The three lowest ³Pᵉ levels of Li⁺, with the repulsion screened at κ = 0.2

Two electrons move in continuous space around a fixed nucleus of charge 3. In atomic units,
H = p₁²/2 + p₂²/2 − 3/r₁ − 3/r₂ + exp(−0.2r₁₂)/r₁₂.
The ³Pᵉ sector has L = 1, even parity and antisymmetry in the positions of 1 and 2. It has no s orbitals, so its continuum starts at E∞ = −1.125, the 2p energy of Li²⁺. Enclose its lowest levels E₁ ≤ E₂ ≤ E₃, relative to the binding energies Bₖ = E∞ − Eₖ, taking the bound on E₄ from a homotopy.

Bounds and the final ranges are rounded outwards (lower ends down, upper ends up), but Ritz values along the path to the nearest. Gaps, shortfalls and margins come from the printed numbers, unless stated otherwise.

The start. Dropping exp(−0.2r₁₂)/r₁₂ leaves the hydrogenic H(0), whose lowest ³Pᵉ levels are at least −2.2500 (2p²), −1.6250 (2p3p), −1.4063 (2p4p), −1.3050 (2p5p), −1.2500 (2p6p), −1.2169 (2p7p), −1.1954 (2p8p), −1.1806 (2p9p) and −1.1700 (2p10p).

The homotopy. H(t) = H(0) + t × exp(−0.2r₁₂)/r₁₂ increases with t, so a lower bound on a level holds for all later t. Each step picks a t at which level j is still under the known bound ρ on level j + 1, and bounds level j by Temple's inequality, Eⱼ ≥ ⟨H⟩ − σ²/(ρ − ⟨H⟩), for a function of 107 terms with variance σ². It starts from H(0)'s level 5 less a small allowance, and rounds each bound down:
t | known | ⟨H(t)⟩ | σ² | new
1 | E₅ ≥ −1.2501 | −1.27807 | 5.51e-7 | E₄ ≥ −1.2781
So the index falls from 5 to 4, and that level's Ritz value at t = 1 is −1.2781.

The lowest Ritz values along the path, in the homotopy's space of 107 terms:
t | E₁ | E₂ | E₃ | E₄
0 | −2.2500 | −1.6250 | −1.4063 | −1.3050
0.25 | −2.1690 | −1.5879 | −1.3910 | −1.2977
0.5 | −2.0921 | −1.5540 | −1.3768 | −1.2908
0.75 | −2.0194 | −1.5232 | −1.3637 | −1.2843
1 | −1.9506 | −1.4954 | −1.3516 | −1.2781

Temple and Lehmann. Take the bound on E₄ as ρ = −1.2781. No level lies between E₃ and ρ, so (H − E₃)(H + 1.2781) ≥ 0. Any ψ with ⟨H⟩ < −1.2781 and variance σ² then gives E₃ ≥ ⟨H⟩ − σ²/(−1.2781 − ⟨H⟩). Temple's bound uses the third Rayleigh–Ritz function, and Lehmann's the function that maximizes the right-hand side, among
ψ = AP(Ω) exp(−1.5r₁ − 0.85r₂) + AP(Ω − 2) exp(−2.2r₁ − 2.2r₂) − (1 ↔ 2),
where wⱼ = xⱼ + iyⱼ, A = w₁z₂ − z₁w₂, and each P(n) is any polynomial of degree n in r₁, r₂, r₁₂ (absent for n < 0). The table gives the Ritz upper bound, that function's variance, the two lower bounds, and the gap from Lehmann to Ritz.
Ω | terms | Ritz | σ² | Temple | Lehmann | gap/B₃ | seconds
1 | 4 | −0.75 | 0.571 | – | – | – | 0.03
2 | 11 | −1.2885 | 0.0770 | −8.7 | −1.50 | 0.93 | 0.07
3 | 23 | −1.3469 | 0.00669 | −1.445 | −1.362 | 0.067 | 0.1
4 | 42 | −1.351306 | 6.514e-4 | −1.3603 | −1.35193 | 0.0028 | 0.2
5 | 69 | −1.351573 | 3.04e-5 | −1.35199 | −1.351600 | 1.2e-4 | 0.6
6 | 106 | −1.3515826 | 1.09e-6 | −1.351598 | −1.3515842 | 7.1e-6 | 1
7 | 154 | −1.35158291 | 4.19e-8 | −1.35158349 | −1.35158311 | 8.8e-7 | 2
Up to Ω = 1 the Ritz value exceeds −1.2781, so no lower bound is given. At Ω = 3, by the unrounded values, Lehmann gives up about 0.0033 in ⟨H⟩ to cut σ² from 0.00669 to 0.00118. Interval arithmetic certifies −1.35158311 ≤ E₃ ≤ −1.35158291, and the upper bound gives the scale B₃ ≈ 0.2266.

A certificate of 10 terms:
ψ = (1 − 0.746r₂ + 0.162r₁₂ + 0.232r₂² − 0.107r₂r₁₂ − 0.0586r₂³ + 0.0153r₂²r₁₂ + 0.00601r₂⁴ − 0.000202r₂²r₁₂²) A exp(−1.5r₁ − 0.85r₂) + (−0.211) A exp(−2.2r₁ − 2.2r₂) − (1 ↔ 2)
has ⟨H⟩ ≈ −1.35009 and σ² ≈ 3.93e-4. Subtracting 3.93e-4/0.07199 gives E₃ ≥ −1.3556, which is 0.018 B₃ short of the upper bound. Refitting without each term in turn, with unrounded coefficients, multiplies the shortfall by 13, 6.8, 7.6, 4.0, 4.8, 6.0, 2.2, 13, 1.1, 1.3.

What mattered for E₃. With the space at Ω = 6 restricted in one way at a time, the unrounded bounds lie this far from the unrounded Ritz value at Ω = 7, in units of B₃:
restriction | terms | Ritz above | Lehmann below
full space | 106 | 1.0e-6 | 5.4e-6
without exp(−2.2r₁ − 2.2r₂) | 84 | 8.9e-6 | 2.0e-4
no r₁₂ in P | 37 | 0.0033 | 0.022
even powers of r₁₂ in P | 64 | 1.1e-4 | 0.012
P linear in r₁₂ | 64 | 2.7e-5 | 0.0020
P quadratic in r₁₂ | 83 | 1.3e-6 | 6.2e-5

Level 2. The lower bound on E₃, rounded down, now serves as ρ = −1.352, with
ψ = AP(Ω) exp(−1.5r₁ − 1.1r₂) + AP(Ω − 2) exp(−2.2r₁ − 2.2r₂) − (1 ↔ 2).
Ω | terms | Ritz | σ² | Temple | Lehmann | gap/B₂ | seconds
1 | 4 | −1.419 | 0.0703 | −2.5 | −1.96 | 1.5 | 0.04
2 | 11 | −1.491 | 0.00704 | −1.542 | −1.504 | 0.035 | 0.1
3 | 23 | −1.49514 | 5.37e-4 | −1.4989 | −1.49571 | 0.0015 | 0.2
4 | 42 | −1.495350 | 2.11e-5 | −1.49550 | −1.495392 | 1.1e-4 | 0.4
5 | 69 | −1.49535507 | 1.13e-6 | −1.4953630 | −1.4953594 | 1.2e-5 | 0.6
6 | 106 | −1.495355189 | 9.81e-8 | −1.49535588 | −1.49535568 | 1.3e-6 | 1
At Ω = 2, by the unrounded values, Lehmann gives up about 0.0032 in ⟨H⟩ to cut σ² from 0.00704 to 0.00202. So −1.49535568 ≤ E₂ ≤ −1.495355189, and the upper bound gives the scale B₂ ≈ 0.3704.

A certificate of 9 terms:
ψ = (r₂ − 0.34r₂² − 0.073r₁r₂ − 0.066r₂r₁₂ + 0.053r₁r₁₂ − 0.0061r₂⁴) A exp(−1.5r₁ − 1.1r₂) + (1.7 + 1.3r₂ + 1.2r₂r₁₂) A exp(−2.2r₁ − 2.2r₂) − (1 ↔ 2)
has ⟨H⟩ ≈ −1.49437 and σ² ≈ 0.00107. Subtracting 0.00107/0.14237 gives E₂ ≥ −1.5019, which is 0.018 B₂ short of the upper bound. Refitted without each term in turn, the shortfall grows by factors of 5.6, 3.4, 1.6, 1.5, 1.3, 2.2, 4.5, 1.6, 4.4.

Uncertified moments of three trial functions for E₂, where a cusp is the mean logarithmic slope of ψ/A at contact:
function | Ritz, Ω = 2 | Lehmann, Ω = 2 | Ritz, Ω = 6
⟨r₁⟩ = ⟨r₂⟩ | 3.246 | 3.102 | 3.444
⟨r₁₂⟩ | 5.166 | 4.905 | 5.537
⟨1/r₁₂⟩ | 0.2431 | 0.2625 | 0.2290
cusp in r₁ (Kato's value: −1.5) | −1.632 | −1.529 | −1.500
cusp in r₁₂ (Kato's value: 0.25) | 0.156 | 0.185 | 0.246

Level 1. The lower bound on E₂, rounded down, now serves as ρ = −1.496, with
ψ = AP(Ω) exp(−1.5r₁ − 1.5r₂) + AP(Ω − 2) exp(−3.3r₁ − 3.3r₂) − (1 ↔ 2).
Ω | terms | Ritz | σ² | Temple | Lehmann | gap/B₁ | seconds
0 | 1 | −1.917 | 0.0525 | −2.05 | −2.05 | 0.16 | 0.02
1 | 3 | −1.9483 | 0.00558 | −1.961 | −1.9555 | 0.0087 | 0.04
2 | 8 | −1.95053 | 2.88e-4 | −1.95117 | −1.95098 | 5.5e-4 | 0.1
3 | 16 | −1.950576 | 4.19e-5 | −1.950669 | −1.950640 | 7.8e-5 | 0.2
5 | 47 | −1.950581176 | 1.33e-6 | −1.9505842 | −1.9505829 | 2.1e-6 | 0.6
So −1.9505829 ≤ E₁ ≤ −1.950581176, and the upper bound gives the scale B₁ ≈ 0.8256.

A certificate of 8 terms:
ψ = (1 + 0.22r₁₂ + 0.13r₂² − 0.022r₁r₂ − 0.019r₁₂² − 0.026r₁r₂² − 0.0024r₂²r₁₂ + 0.019r₁r₂r₁₂) A exp(−1.5r₁ − 1.5r₂) − (1 ↔ 2)
has ⟨H⟩ ≈ −1.950392 and σ² ≈ 1.81e-4. Subtracting 1.81e-4/0.454392 gives E₁ ≥ −1.95080, which is 2.7e-4 B₁ short of the upper bound. Refitted without each term in turn, the shortfall grows by factors of 320, 62, 18, 1.6, 4.0, 4.4, 1.0, 4.1.

Where the slack in E₁ is. By quadrature, each range of the larger distance holds these shares of the Ritz function's probability and variance:
max(r₁, r₂) | probability at Ω = 3 | σ² at Ω = 2 | σ² at Ω = 3
below 0.7 | 0.2% | 8.4% | 4.4%
0.7 to 1 | 1.5% | 10.9% | 13.7%
1 to 3 | 77.7% | 54.1% | 70.4%
3 to 7 | 20.6% | 26.4% | 11.1%
above 7 | < 0.1% | 0.2% | 0.4%

What the starting level buys:
start at t = 0 | steps in t | E₄ ≥ | margin over E₃'s upper bound, in B₃
E₄ ≥ −1.305 | none | −1.305 | 0.21
E₅ ≥ −1.2501 | 1 | −1.2781 | 0.32
E₆ ≥ −1.2169 | 1, 1 | −1.2781 | 0.32
E₇ ≥ −1.1954 | 1, 1, 1 | −1.2781 | 0.32
E₈ ≥ −1.1806 | 1, 1, 1, 1 | −1.2781 | 0.32
E₉ ≥ −1.17 | 1, 1, 1, 1, 1 | −1.2781 | 0.32

What follows. One unit of energy is about 27.211 eV, and the approximate values come from the lower ends. The last 2 columns show how far each lower bound falls short of the best upper one, divided by that level's scale.
k | Bₖ | ≈ Bₖ in eV | H(0) | Lehmann
1 | 0.825581176 to 0.825582900 | 22.5 | 0.36 | 2.1e-6
2 | 0.370355189 to 0.370355680 | 10.1 | 0.35 | 1.3e-6
3 | 0.22658291 to 0.22658311 | 6.17 | 0.24 | 8.8e-7
The fourth ³Pᵉ level is bound by at most 0.16.